Delsarte–Yudin bounds for 59 axes on ℝP² with the Riesz repulsion 1/r⁶

N = 59 undirected axes in ℝ³ act as classical particles. Two at an angle θ have the distance r = sin θ. The energy E sums 1/r⁶ over all 1711 pairs, and E₀ is its minimum.

Bounds are rounded outwards (lower ones down, upper ones up). Gaps come from the printed bounds, and shares of the gap are rounded so that they add up.

With t = cos²θ, a pair has f(t) = 1/(1 − t)³. The zonal polynomials of ℝP² are P₁ = (3t − 1)/2, P₂ = (35t² − 30t + 3)/8, P₃ = (231t³ − 315t² + 105t − 5)/16, P₄ = (6435t⁴ − 12012t³ + 6930t² − 1260t + 35)/128, P₅ = (46189t⁵ − 109395t⁴ + 90090t³ − 30030t² + 3465t − 63)/256, P₆ = (676039t⁶ − 1939938t⁵ + 2078505t⁴ − 1021020t³ + 225225t² − 18018t + 231)/1024, … By the addition theorem, each structure factor S_k = 1 + (2/59) Σ_pairs P_k(t) is a sum of squares. For h = Σ c_k P_k,
E = 1740.5 c₀ − 29.5 h(1) + Σ_pairs (f − h) + 29.5 Σ_(k≥1) c_k S_k,
so E₀ ≥ 1740.5 c₀ − 29.5 h(1) if h ≤ f and c₁, c₂, … ≥ 0.

Where should h touch f? The uniform moments are ⟨t^j⟩ = 1/3, 1/5, 1/7, 1/9, 1/11, 1/13, 1/15, 1/17, 1/19, … If S₁ to S_m vanished, a particle's 58 partners would have Σ t^j = 59⟨t^j⟩ − 1 = 56/3, 54/5, 52/7, 50/9, 48/11, 46/13, 44/15, 42/17, 40/19, … up to j = m. Rule m, the Gauss or Radau quadrature for these sums, puts w partners at each root t of a polynomial. As f's derivatives are nonnegative, its Hermite interpolant there is an h ≤ f. Each has c_k ≥ 0, and proves E₀ ≥ 29.5 Σ w f. The last column is the rule's own 1 + Σ w P_(m+1)(t), which no real configuration can make negative. All entries are calculated from the unrounded t and w.
m | polynomial | t (w) | f(t) | lower bound | S_(m+1)
1 | 87t − 28 | 0.322 (58) | 3.206 | 5485 | −21
2 | t(140t − 81) | 0 (25.74), 0.579 (32.26) | 1.000, 13.36 | 13475 | −17
3 | 1855t² − 1530t + 147 | 0.111 (37.71), 0.714 (20.29) | 1.423, 42.65 | 27104 | −14
4 | t(3087t² − 3290t + 675) | 0 (16.41), 0.277 (27.64), 0.788 (13.95) | 1.000, 2.650, 105.6 | 46108 | −12
5 | 5082t³ − 6615t² + 2100t − 95 | 0.054 (26.9), 0.416 (20.8), 0.832 (10.3) | 1.181, 5.010, 210.9 | 68076 | −10
6 | t(8151t³ − 12474t² + 5355t − 560) | 0 (11.94), 0.155 (21.85), 0.518 (16.12), 0.858 (8.09) | 1.000, 1.655, 8.916, 348.9 | 88961 | −8.1
7 | 199485t⁴ − 348348t³ + 187110t² − 31500t + 805 | 0.031 (20.51), 0.254 (17.82), 0.588 (12.88), 0.873 (6.79) | 1.099, 2.411, 14.33, 485.4 | 104575 | −5.7
8 | t(279565t⁴ − 540540t³ + 342342t² − 78540t + 4725) | 0 (9.09), 0.092 (17.28), 0.332 (14.69), 0.630 (10.8), 0.880 (6.14) | 1.000, 1.335, 3.355, 19.74, 573.7 | 112580 | −2.1
9 | 323323t⁵ − 656370t⁴ + 450450t³ − 120120t² + 10395t − 126 | 0.014 (14.24), 0.133 (14.47), 0.361 (13.14), 0.641 (10.15), 0.881 (6.01) | 1.044, 1.534, 3.837, 21.55, 592.5 | 114030 | 5.7
At m = 10, the rule has a root outside (0, 1). Rule 9 has S₁₁ = 7.5, S₁₂ = −7.4, S₁₃ = 3.0, S₁₄ = −0.90, S₁₅ = 1.1.

For an explicit h of degree 5, round the nodes to 0.1, 0.1, 0.4, 0.4, 0.8, 0.8 (doubled where h is tangent). Calculated unrounded and shown to 4 decimals, f's divided differences are
order 0: 1.3717, 1.3717, 4.6296, 4.6296, 125, 125
order 1: 4.5725, 10.8596, 23.1481, 300.9259, 1875
order 2: 20.9572, 40.9617, 694.4444, 3935.1852
order 3: 66.6819, 933.5467, 8101.8519
order 4: 1238.3783, 10240.4359
order 5: 12860.0823
h = 1.3717 + 4.5725(t − 0.1) + 20.9572(t − 0.1)² + 66.6819(t − 0.1)²(t − 0.4) + 1238.3783(t − 0.1)²(t − 0.4)² + 12860.0823(t − 0.1)²(t − 0.4)²(t − 0.8)
= −13.6222 + 388.946t − 3519.8522t² + 13360.1966t³ − 21909.7699t⁴ + 12860.0823t⁵
= 55.3351 + 254.0517 P₁ + 322.0221 P₂ + 293.2591 P₃ + 170.0365 P₄ + 71.2763 P₅.
Here f − h = (t − 0.1)²(t − 0.4)²(t − 0.8)² f⁽⁶⁾(ξ)/720 ≥ 0, h(1) = 1165.9808 and E₀ ≥ 61914.

Rule 9 violates S₁₂ ≥ 0. Linear programs go further, with h ≤ f proved in interval arithmetic.
degree | k > 9 held at S_k ≈ 0 | nearest shells t (w) with w ≥ 0.01, uncertified | lower bound | next S_k ≤ −0.002 (k ≤ 28) | seconds
12 | 12 | 0.375 (11.97), 0.643 (9.95), 0.881 (5.98) | 114238 | S₁₃ = −6.0 | 0.09
13 | 12, 13 | 0.418 (7.63), 0.648 (9.51), 0.881 (5.95) | 114509 | S₁₄ = −4.8 | 0.09
14 | 12, 13, 14 | 0.501 (4.29), 0.656 (8.51), 0.882 (5.91) | 114792 | S₁₅ = −3.6 | 0.07
15 | 12, 13, 14, 15 | 0.562 (4.9), 0.668 (6.69), 0.882 (5.88) | 115014 | S₁₆ = −2.1 | 0.1
28 | 12, 13, 14, 15, 16, 19, 22, 23, 24, 25 | 0.589 (6.04), 0.68 (5.07), 0.882 (5.86) | 115121 | – | 0.2

The best of 1000 numerical descents has, numerically, the point group D4h and 12 kinds of site, with t from 0 to 0.898. Its verified energy gives 115121 ≤ E₀ ≤ 119134. Relative to the upper bound, the gap is 95% at degree 1, 89% at 2, 77% at 3, 61% at 4, 43% at 5, 25% at 6, 12% at 7, 5.5% at 8, 4.3% at 9, 4.1% at 12, 3.9% at 13, 3.6% at 14, 3.5% at 15 and 3.4% at 28.

Of the remaining gap of 4013, Σ (f − h) supplies 47.9% (all shares are uncertified, and from unrounded values). Here the trial's pairs are assigned to the relaxed optimum's nearest shell in t, for the first 7 of 10:
r | partners, relaxed | partners, trial | share of gap
0.343 | 5.86 | 6.17 | 46.9%
0.566 | 5.07 | 5.15 | 0.5%
0.641 | 6.04 | 5.83 | 0.4%
0.795 | 8.91 | 9.02 | 0.1%
0.854 | 5.19 | 3.39 | under 0.1%
0.882 | 1.30 | 3.25 | under 0.1%
0.942 | 9.30 | 7.73 | under 0.1%
The S_k supply 52.1%, with 8.4% from those that the next table leaves out. Forbidding P_k at degree 28 adds the last column to the relative gap. A 0 means zero within the solvers' tolerance.
k | c_k | relaxed S_k | trial S_k | share of gap | loss
1 | 914 | 0 | 4.6×10⁻⁵ | under 0.1% | 95%
2 | 1372 | 0 | 0.0019 | 1.9% | 90%
4 | 1387 | 0 | 0.0039 | 4.0% | 67%
7 | 404 | 0 | 0.0022 | 0.7% | 19%
8 | 172 | 0 | 0.12 | 15.6% | 7.7%
9 | 44.7 | 0 | 0.56 | 18.5% | 0.58%
10 | 0 | 7.7 | 6.5 | 0% | 0
11 | 0 | 0.91 | 0.89 | 0% | 0
12 | 11.8 | 0 | 0.35 | 3.0% | 0.50%

No slack term can exceed the gap, so a ground state has every r ≥ 0.22 (by interval bounds on the last f − h; the trial's least is 0.319) and S₁ ≤ 4013/(29.5c₁) ≤ 0.15.